Is Seidl's plan optimal for three electrons with a softened Coulomb repulsion?

On a continuous line, the unit cells from x = 0 to 6 have constant densities ρ = A 0.4, B 0.7, C 0.4, D 0.3, E 0.4, F 0.8. Pairs at distance d repel with w = 1/√(d² + 4). V is the least mean repulsion of any plan, a joint distribution of the 3 positions with density ρ.

Bounds on V are rounded outwards (lower ones down, upper ones up), and percentages come from the printed numbers. Numbers after “at least” are rounded down, and those after “within” up, as is the constant κ.

With ∫xρ = 9.5 and ∫x²ρ = 40.400, the mean d² of a pair is at most (40.400 − 90.25/3) ≈ 10.32, which would need a fixed centre of mass. As w is falling and convex in d², V ≥ 0.792.

The running totals of ρ are 0.4, 1.1, 1.5, 1.8, 2.2, 3. Seidl's plan puts particles where they reach t, t + 1 and t + 2, for t uniform in (0, 1), moving linearly through
t | positions | repulsion, at the unrounded positions
0 | 0, 1.86, 4.5 | 0.871
0.1 | 0.25, 2, 4.75 | 0.873
0.2 | 0.5, 2.25, 5 | 0.873
0.4 | 1, 2.75, 5.25 | 0.902
0.5 | 1.14, 3, 5.38 | 0.902
0.8 | 1.57, 4, 5.75 | 0.910
1 | 1.86, 4.5, 6 | 0.919
Integrating over t gives V ≤ 0.896487. The plan would be optimal if w were convex in d, but w is concave below d ≈ 1.41. The tangent at d = 2.55 stays under w down to 0, and using it on that stretch makes w convex and gives V ≥ 0.888989. The two differ because neighbours come within 1.50.

A plan on cell centres becomes a continuous one, with the same distances, when all particles slide together across their cells. This one gives V ≤ 0.912:
probability | cells | d | repulsion, rounded
0.4 | ACF | 2, 5, 3 | 0.354 + 0.186 + 0.277 = 0.817
0.1 | BBF | 0, 4, 4 | 0.500 + 0.224 + 0.224 = 0.948
0.3 | BDF | 2, 4, 2 | 0.354 + 0.224 + 0.354 = 0.932
0.2 | BEE | 3, 3, 0 | 0.277 + 0.277 + 0.500 = 1.054

For a lower bound, take any plan and round each coordinate up or down at random, independently and without bias, to a mesh of spacing h. That adds a variance of h²/6 on average, so if w″ ≤ κ the repulsion rises by at most κh²/6 for each pair, or κh²/2 in all. Here w″ peaks at d² = 6, and κ = 0.0253 suffices. Whatever the plan, each cell's weight goes equally to its ends, giving node occupations m. So for any potential u on the nodes, the rounded plan costs at least the mesh bound, Σmu + min(repulsion − Σu), minimized over all their configurations. For h = 1, with an optimal u rounded:
x = 0, 1, 2, 3, 4, 5, 6: m = 0.2, 0.55, 0.55, 0.35, 0.35, 0.6, 0.4; u = 0, 0.124, 0.238, 0.228, 0.228, 0.114, 0
Rounded down, Σmu is 0.4271 and the minimum is 0.4645, with particles at 0, 2 and 5.

Finer meshes, with upper bounds from sliding plans across cells of side h (the best of which stands for V in gap/V), give
h | nodes | mesh bound | κh²/2, rounded up | V ≥ | V ≤ | gap/V | time
1 | 7 | 0.891 | 0.013 | 0.878 | 0.912 | 3.8% | 0.01 s
1/2 | 13 | 0.8953 | 0.0032 | 0.8921 | 0.8985 | 0.71% | 0.01 s
1/4 | 25 | 0.89577 | 0.00080 | 0.89497 | 0.89649 | 0.17% | 0.02 s
1/8 | 49 | 0.89574 | 0.00020 | 0.89554 | 0.89608 | 0.060% | 0.05 s
1/16 | 97 | 0.895818 | 0.000050 | 0.895768 | 0.895919 | 0.017% | 0.2 s
1/32 | 193 | 0.895837 | 0.000013 | 0.895824 | 0.895857 | 0.0037% | 0.8 s

In the finest mesh plan, particles can coincide, and the centre of mass has variance 0.29, against 0.33 in Seidl's. A particle's mean distance to its nearest neighbour, by its cell, is (uncertified)
cell | A | B | C | D | E | F
Seidl's plan | 1.76 | 2.16 | 1.76 | 1.95 | 2.17 | 2.14
mesh plan | 1.92 | 1.92 | 1.92 | 2.00 | 2.00 | 2.21

The best of these bounds are 0.895824 ≤ V ≤ 0.895857, so Seidl's plan is too high by at least 0.070%. Changing the range in w = 1/√(d² + s), and taking the better of the mesh h = 1/16 and the bounds from Seidl's plan:
s | V ≥ | V ≤ | Seidl's plan | which is
0.25 | 1.1652 | 1.1653 | 1.1653 | optimal, as the tangent at d = 0.64 leaves w unchanged at all its distances
1 | 1.0881 | 1.0882 | 1.0882 | optimal, as the tangent at d = 1.28 leaves w unchanged at all its distances
9 | 0.72824 | 0.72831 | 0.73323 | too high by at least 0.67%
36 | 0.44527 | 0.44529 | 0.44903 | too high by at least 0.83%